Temple and Lehmann bounds for a potential that changes its power in the s wave

In the continuum in three dimensions, H = −∇² + V(r) (ħ = 1, mass ½), with V(r) = 30√(1 + r⁴). Bound the lowest level E with ℓ = 0, using N-term polynomials in r times r e^(−2.5r) or in r² times r e^(−2r²) as reduced radial functions. Errors are relative to the kinetic energy.

Bounds are rounded outwards (lower ones down, upper ones up), and Temple's parameter ρ is rounded down. Errors and the gap come from the printed numbers.

Temple's bound, E ≥ ⟨H⟩ − σ²/(ρ − ⟨H⟩) with σ² = ⟨H²⟩ − ⟨H⟩², follows from (H − E)(H − ρ) ≥ 0. It needs a ρ above ⟨H⟩ and no higher than the rest of this sector's spectrum. Interval arithmetic shows V ≥ 23.41 + 18.7489r². That harmonic potential, a constant plus b²r² with b = 4.33, adds b(4n + 3) to that constant for n nodes. It therefore has its second level at 23.41 + 4.33·7 ≈ 53.72, so take ρ = 53.72. For reference, node counting gives 38.94856999 < E < 38.94857000, with a kinetic energy near 5.74. The tables give the N-term Ritz upper bound, that state's variance and Temple bound, and Lehmann's lower bound. Brackets give errors from the middle of the node count's interval.

For u = r e^(−2.5r), Hu/u = 5/r − 6.25 + 30√(1 + r⁴). ⟨1/r⟩ = 5/2 = 2.5 and ⟨√(1 + r⁴)⟩ ≈ 1.186555, so ⟨H⟩ ≈ 41.8467. The square is 25/r² − 62.5/r + 939.0625 + 900r⁴ + 300√(1 + r⁴)/r − 375√(1 + r⁴), so ⟨H²⟩ ≈ 312.5 − 156.3 + 939.1 + 518.4 + 802.4 − 445.0 ≈ 1971.1 and σ² ≈ 220.0. Temple subtracts 220.0/11.87 ≈ 18.53.
With u normalized and ru added, the matrices of 1, H and H² are S ≈ [[1, 0.6], [0.6, 0.48]], H ≈ [[41.8467, 26.1602], [26.1602, 25.0927]] and G ≈ [[1971.12, 1288.8], [1288.8, 1666.62]]. From the unrounded entries, Ritz's equation is λ² − 114.891λ + 3047.43 ≈ 0. Lehmann's bound, the best Temple bound in the span, is the root below ρ of det(G − ρH − λ(H − ρS)), here λ² − 174.810λ + 3554.59 ≈ 0.
N | Ritz | its σ² | its Temple bound | Lehmann
1 | 41.85 (51%) | 220 | 23.3 (273%) | 23.3 (273%)
2 | 41.56 (45%) | 231 | 22.5 (287%) | 23.4 (271%)
3 | 40.13 (21%) | 114.2 | 31.72 (126%) | 34.59 (76%)
4 | 39.252 (5.3%) | 55.5 | 35.41 (62%) | 37.78 (20%)
6 | 39.14 (3.3%) | 41.43 | 36.29 (46%) | 38.16 (14%)
8 | 38.977 (0.50%) | 11.8 | 38.17 (14%) | 38.77 (3.1%)
At N = 8 (0.8 s), the Ritz state's innermost 1% of probability carries 57% of σ², and its outermost 1% carries 32%.

For u = r e^(−2r²), Hu/u = 12 − 16r² + 30√(1 + r⁴). ⟨r²⟩ = 3/8 = 0.375 and ⟨√(1 + r⁴)⟩ ≈ 1.100503, so ⟨H⟩ ≈ 39.0151. The square is 1044 − 384r² + 1156r⁴ + 720√(1 + r⁴) − 960r²√(1 + r⁴), so ⟨H²⟩ ≈ 1044.000 − 144.000 + 270.938 + 792.362 − 439.134 ≈ 1524.166 and σ² ≈ 1.988. Temple subtracts 1.988/14.70 ≈ 0.1352.
Adding r²u gives S ≈ [[1, 0.375], [0.375, 0.234375]], H ≈ [[39.0151, 14.4729], [14.4729, 10.6635]] and G ≈ [[1524.17, 557.164], [557.164, 503.565]]. From the unrounded entries, Ritz's equation is λ² − 95.49854λ + 2203.442 ≈ 0. Lehmann's is λ² − 98.79548λ + 2329.523 ≈ 0.
N | Ritz | its σ² | its Temple bound | Lehmann
1 | 39.0151 (1.2%) | 1.99 | 38.879 (1.2%) | 38.879 (1.2%)
2 | 39.000 (0.90%) | 1.86 | 38.873 (1.3%) | 38.880 (1.2%)
3 | 38.9526 (0.070%) | 0.229 | 38.937 (0.20%) | 38.938 (0.18%)
4 | 38.948637 (0.0012%) | 0.00637 | 38.94820 (0.0064%) | 38.94821 (0.0063%)
6 | 38.948587 (0.00030%) | 0.00185 | 38.94846 (0.0019%) | 38.94846 (0.0019%)
8 | 38.94857058 (0.000010%) | 0.0000901 | 38.9485644 (0.000097%) | 38.9485646 (0.000094%)
At N = 8 (0.7 s), the Ritz state's innermost 1% of probability carries 3% of σ², and its outermost 1% carries 66%. The node count's ρ = 56.1 would take Lehmann's bound to 38.9485654 (0.000080%).

With ρ = 53.72, the tables give at best 38.9485646 ≤ E ≤ 38.94857058, a gap of 0.00010%.